Seven particles with anharmonic springs in two dimensions: the lowest level of each permutation symmetry

Seven particles of equal mass move in the two-dimensional continuum at zero total momentum, with H = Σpᵢ²/2m + Σv(rᵢⱼ) over 21 pairs and v(r) = r² + r⁴. Units are ħ = m = 1. Functions of their positions are sorted by Young diagrams, from the symmetric [7] to the antisymmetric [1,1,1,1,1,1,1]. Bound the bottom E of the spectrum for each diagram. Which orderings follow?

Bounds and ranges are rounded outwards (lower ends down, upper ends up). Gaps come from the printed numbers.

Pairs. At zero total momentum H is the sum over pairs of ap² + v with a = 2/7 (Hall–Post), so an even pair is above that operator's lowest even level, and an odd pair above its lowest odd one. These are at least 1.404 and 3.026. On average, even pairs outnumber odd ones by the diagram's content, Σ(column − row).
Stars. H is also half the sum, over each choice of a central particle, of the others moving independently around it in ap² + v with a = 1/6 (Lévy-Leblond). They must fill its levels as if each column of the diagram were one kind of fermion. Let Fₙ be the sum of the lowest n states; labels such as 1p count the levels within a partial wave. A column of length n then contributes [(7 − n)Fₙ + nFₙ₋₁]/2. The lowest states are at or above 1.027 (1s), 2.199 (1p ×2), 3.482 (1d ×2) and 3.611 (2s).
diagram | content | even, odd pairs | pairs: E ≥
[7] | 21 | 21, 0 | 29.48
[6,1] | 14 | 17.5, 3.5 | 35.16
[5,2] | 9 | 15, 6 | 39.21
[5,1,1] | 7 | 14, 7 | 40.83
[4,3] | 6 | 13.5, 7.5 | 41.64
[4,2,1] | 3 | 12, 9 | 44.08
[4,1,1,1] | 0 | 10.5, 10.5 | 46.51
[3,3,1] | 1 | 11, 10 | 45.70
[3,2,2] | −1 | 10, 11 | 47.32
[3,2,1,1] | −3 | 9, 12 | 48.94
[3,1,1,1,1] | −7 | 7, 14 | 52.19
[2,2,2,1] | −6 | 7.5, 13.5 | 51.38
[2,2,1,1,1] | −9 | 6, 15 | 53.81
[2,1,1,1,1,1] | −14 | 3.5, 17.5 | 57.86
[1,1,1,1,1,1,1] | −21 | 0, 21 | 63.54
Stars beat pairs for none of these; for [1,1,1,1,1,1,1] they give 3.5 F₆ ≥ 56.00.

Upper bounds come from one determinant for each column, a product that has exactly that symmetry because the columns fill nested sets of oscillator orbitals, the lowest being exp(−r²/2s), filled in the order x, y, xx, xy, …. With Q quanta, their internal kinetic energy is (Q + 6)/2s, and their potential energy is a sum of Talmi integrals Iₖ, the means of v in the densities r²ᵏ exp(−r²/2s). As v is convex in r², any tangent α + λr² lies below it, and that solvable problem bounds E from the same side (envelope theory). The gap to the best lower bound is relative to the trial state's kinetic energy.
diagram | Q | ⟨V⟩ | s | E ≤ | envelope: E ≥ | gap
[7] | 0 | 21I₀ | 0.173 | 29.64 | 26.75 | 0.92%
[6,1] | 1 | (35/2)I₀ + (7/2)I₁ | 0.168 | 35.39 | 31.85 | 1.1%
[5,2] | 2 | (59/4)I₀ + (11/2)I₁ + (3/4)I₂ | 0.164 | 41.27 | 37.08 | 8.4%
[5,1,1] | 2 | 14I₀ + 7I₁ | 0.164 | 41.11 | 37.08 | 1.1%
[4,3] | 3 | (51/4)I₀ + 6I₁ + (9/4)I₂ | 0.16 | 47.27 | 42.44 | 17%
[4,2,1] | 3 | (23/2)I₀ + (17/2)I₁ + I₂ | 0.161 | 47.02 | 42.44 | 11%
[4,1,1,1] | 4 | (81/8)I₀ + 10I₁ − (11/8)I₂ + (9/4)I₃ | 0.156 | 53.56 | 47.93 | 18%
[3,3,1] | 4 | (39/4)I₀ + (17/2)I₁ + (11/4)I₂ | 0.158 | 53.05 | 47.93 | 16%
[3,2,2] | 4 | 9I₀ + 10I₁ + 2I₂ | 0.158 | 52.90 | 47.93 | 16%
[3,2,1,1] | 5 | (131/16)I₀ + (181/16)I₁ − (27/16)I₂ + (51/16)I₃ | 0.153 | 59.70 | 53.54 | 17%
[3,1,1,1,1] | 6 | (25/4)I₀ + (107/8)I₁ − (7/2)I₂ + (39/8)I₃ | 0.151 | 65.95 | 59.27 | 17%
[2,2,2,1] | 6 | 6I₀ + (99/8)I₁ − (3/4)I₂ + (27/8)I₃ | 0.152 | 65.62 | 59.27 | 16%
[2,2,1,1,1] | 7 | (79/16)I₀ + (221/16)I₁ − (63/16)I₂ + (99/16)I₃ | 0.149 | 72.22 | 65.10 | 16%
[2,1,1,1,1,1] | 8 | 3I₀ + 17I₁ − 8I₂ + 9I₃ | 0.147 | 78.63 | 71.03 | 16%
[1,1,1,1,1,1,1] | 11 | (173/8)I₁ − (39/2)I₂ + (207/8)I₃ − (53/4)I₄ + (25/4)I₅ | 0.14 | 99.19 | 89.42 | 16%

What follows. The bounds order 93 of the 105 pairs of diagrams, through chains of these steps: [7] is below [6,1]; [6,1] is below [5,2] and [5,1,1]; [5,2] and [5,1,1] are below [4,3] and [4,2,1]; [4,3] and [4,2,1] are below [4,1,1,1], [3,3,1] and [3,2,2]; [4,1,1,1] is below [3,1,1,1,1], [2,2,2,1] and [2,2,1,1,1]; [3,3,1] and [3,2,2] are below [3,2,1,1], [3,1,1,1,1] and [2,2,2,1]; and more. Among them is [5,1,1] < [4,3], where neither diagram comes from the other by moving boxes downwards. The step from [7] to [6,1] costs between 5.52 and 5.91.